Closed-form bounds for a benzenoid C₃₄H₂₀ hydrocarbon of eight rings in the Hubbard model

The molecule is C₃₄H₂₀, with the SMILES c1ccc2c(c1)ccc1c2ccc2c3ccc4ccccc4c3c3c4ccccc4ccc3c12. Its 34 carbons, numbered in that order, have one π orbital each, and the 41 bonds are 1–2–3–4–5–6, 7–8–…–34, 1–6, 4–10, 5–7, 9–34, 13–34, 14–23, 17–22, 24–33 and 25–30. The Hamiltonian is H = −t Σ hᵢⱼ + U Σ nᵢ↑nᵢ↓, where hᵢⱼ = Σσ (c†ᵢσ cⱼσ + h.c.) hops along a bond. Here t = 1 and U = 1, so energies are in units of t.

We bracket E₀, the lowest energy of this finite lattice model with 34 π electrons, from the bond graph and its spectrum. Working figures are rounded, while bounds come from interval arithmetic.

Bounds are rounded outwards (lower ones down, upper ones up), and working figures to the nearest. Gaps and percentages come from the printed bounds.

The graph is bipartite, with the 17 atoms 1, 3, 5, 8, 10, 12, 14, 16, 18, 20, 22, 24, 26, 28, 30, 32 and 34 on one sublattice and 17 on the other, so by Lieb's theorem the ground state has spin 0. Its adjacency matrix A has no zero eigenvalues, and the eigenvalues are ±x, where y = x² solves y¹⁷ − 41y¹⁶ + 758y¹⁵ − … − 3249 = 0. So x = 2.63621, 2.40485, 2.26015, 2.09068, 1.75695, 1.70378, 1.50052, 1.45861, 1.36668, 1.26696, 1.13646, 1 (twice), 0.78146, 0.68885, 0.60092 and 0.45624. Dropping the repulsion gives E₀ ≥ −2Σx ≥ −48.219.

At half filling the repulsion equals 0.5Σ(nᵢ − 1)². Give each atom all of its repulsion and half of each hop. Its d neighbours act as one orbital with hopping √d/2, so that star's lowest energy is 0.25 − √(0.0625 + d). With 20 of degree 2 and 14 of degree 3, E₀ ≥ −20×1.1862 − 14×1.5000 = −44.7240.

Langer and Mattis's bound splits H − 8.5 by spin, into two copies of Tσ + 0.25Σsᵢ(nᵢσ − ½), where Tσ is one spin's hopping and sᵢ = 2nᵢ,−σ − 1 = ±1 is conserved. With s the diagonal matrix of those signs, each is at least −½tr√(A² + 0.0625 − 0.25(As + sA)). Changing sign on one sublattice reverses only the last term, so by concavity it can be dropped:
E₀ ≥ 8.5 − tr√(A² + 0.0625) ≈ 8.5 − 2(2.6480 + 2.4178 + 2.2739 + 2.1056 + 1.7746 + 1.7220 + 1.5212 + 1.4799 + 1.3894 + 1.2914 + 1.1636 + 2×1.0308 + 0.8205 + 0.7328 + 0.6508 + 0.5202) = −40.6466, and the certified bound is E₀ ≥ −40.647.

From above, the free determinant has double occupancy 1/4 on each atom, so E₀ ≤ 8.5 − 2Σx ≤ −39.718.

The free determinant Φ can also be mixed with Σ(nᵢ↑ − ½)(nᵢ↓ − ½)Φ. Φ's bond orders pᵢⱼ = (sign A)ᵢⱼ run from 0.459 on 13–14 to 0.761 on 7–8. Before rounding, they have Σp⁴ = 5.7201 over all pairs and Σp³ = 8.8995 over bonds. By Wick's theorem the new state has norm² v = (34 + 2×5.7201)/16 = 2.8400, and lies (48.2186 + 2×8.8995)/(4v) = 5.8114 above Φ. This two-state mixture has about −39.7186 + 2.9057 − √(2.9057² + v), and gives E₀ ≤ −40.171.

With the two-state mixture, −40.647 ≤ E₀ ≤ −40.171, a gap of 1.2% of that state's binding energy from separate atoms. The ground state is also a trial state at any other U′, with energy E₀ + (U′ − 1)D, where D = Σ⟨nᵢ↑nᵢ↓⟩. Langer and Mattis's bound is −48.219 at U′ = 0 and −34.725 at U′ = 2, so (−34.725 + 40.171)/1 ≤ D ≤ (−40.171 + 48.219)/1. The mean double occupancy D/34 therefore lies between 0.160 and 0.237.